A wire network of five cells at flux 1/6 per square

· · · 1 ·
· 2 3 1 4
5 5 5 5 ·

Equal digits mark the unit squares of one cell, and thin wires follow the cells' outlines. With f = 1/6 flux quanta per square, bound the lowest eigenvalue λ of (−i d/ds − a)², where a is the vector potential along a wire and junctions are Kirchhoff. In a superconductor, λ sets the Little–Parks shift of Tc.

Bounds are rounded outwards (lower ones down, upper ones up). Percentages come from the printed bounds.

From the picture's lower left corner, the junctions are at A(2, 2), B(3, 2), C(4, 2), D(1, 1), E(2, 1), F(3, 1), G(4, 1). A ring of length P whose flux is δ from an integer costs at least (2πδ/P)². Share out each wire's kinetic energy among rings:

cells enclosed | wires | P | flux | level | share | share×level ≥
1 | BC BF CG FG | 6 | 1/3 | π²/81 | 1/2 | 0.0609
2 | AD AE DE | 4 | 1/6 | π²/144 | 1/2 | 0.0342
3 | AB AE BF EF | 4 | 1/6 | π²/144 | 1/2 | 0.0342
4 | CG CG′ | 4 | 1/6 | π²/144 | 1/2 | 0.0342
5 | DE DG EF FG | 10 | 2/3 | π²/225 | 1/2 | 0.0219
1, 2, 3, 4, 5 | AB AD BC CG′ DG | 16 | 3/2 | π²/256 | 1/2 | 0.0192

No wire's shares may exceed 1 in all, and each wire collects share×level from every ring through it. The phase θ is for later.

wire | cells beside it | ℓ | θ = 2πf∫x dy | share used | cost per probability
AB | 3 | 1 | 0 | 1 | 0.0342 + 0.0192 = 0.0534
AD | 2 | 2 | −π/3 | 1 | 0.0342 + 0.0192 = 0.0534
AE | 2, 3 | 1 | −2π/3 | 1 | 0.0342 + 0.0342 = 0.0684
BC | 1 | 3 | −π/3 | 1 | 0.0609 + 0.0192 = 0.0801
BF | 1, 3 | 1 | −π | 1 | 0.0609 + 0.0342 = 0.0951
CG | 1, 4 | 1 | −4π/3 | 1 | 0.0609 + 0.0342 = 0.0951
CG′ | 4 | 3 | −5π/3 | 1 | 0.0342 + 0.0192 = 0.0534
DE | 2, 5 | 1 | 0 | 1 | 0.0342 + 0.0219 = 0.0561
DG | 5 | 7 | 4π/3 | 1 | 0.0219 + 0.0192 = 0.0411
EF | 3, 5 | 1 | 0 | 1 | 0.0342 + 0.0219 = 0.0561
FG | 1, 5 | 1 | 0 | 1 | 0.0609 + 0.0219 = 0.0828

The cheapest wire bounds the whole, so λ ≥ 0.0411, set by DG. From above, London's trial state has constant modulus. If its phase winds (0, 0, 0, 0, 1) times around the cells, its loop currents 2πj obey Kirchhoff's equations, with lengths as resistances and winding − flux as the source:

6j₁ − j₃ − j₄ − j₅ = −1/3
4j₂ − j₃ − j₅ = −1/6
−j₁ − j₂ + 4j₃ − j₅ = −1/6
−j₁ + 4j₄ = −1/6
−j₁ − j₂ − j₃ + 10j₅ = 1 − 2/3

Thus j ≈ (−0.075349, −0.056230, −0.071300, −0.060504, 0.013045), and Σj×(right side) ≈ 0.06080. Times 4π², over the total length 22, this gives λ ≤ 0.1092. The windings (1, 0, 0, 0, 1) give the next-lowest value, 0.1778.

Solving on each wire gives an exact count. The levels below k² number Σ⌊kℓ/π⌋ plus the negative pivots of the Hermitian matrix with diagonal Σ cot kℓ and off-diagonals −Σexp(iθ)/sin kℓ.

Here every kℓ is below π, so only the pivots count.

k | pivots, A to G | count
0.2882 | 8.28, 6.11, 4.80, 3.92, 3.96, 3.82, 0.0029 | 0
0.2883 | 8.28, 6.10, 4.79, 3.92, 3.95, 3.82, −0.0036 | 1

The count gives 0.083059 ≤ λ ≤ 0.083117. The rings reach 49% of that upper bound, and London's exceeds it by 31%.

The three methods at this and other fields:

flux f | rings' bound, best shares | λ | London's bound | windings
1/20 | 0.0136 | 0.0232 to 0.0233 | 0.0236 | (0, 0, 0, 0, 0)
1/10 | 0.0360 | 0.0774 to 0.0775 | 0.0824 | (0, 0, 0, 0, 1)
1/6 | 0.0421 | 0.083059 to 0.083117 | 0.110 | (0, 0, 0, 0, 1)
1/5 | 0.0287 | 0.0886 to 0.0887 | 0.150 | (1, 0, 0, 0, 1)
3/10 | 0.0583 | 0.114 to 0.115 | 0.189 | (1, 0, 0, 0, 1)
2/5 | 0.0429 | 0.128 to 0.129 | 0.267 | (1, 0, 0, 0, 2)
1/2 | 0.0617 | 0.114 to 0.115 | 0.292 | (1, 0, 1, 0, 2)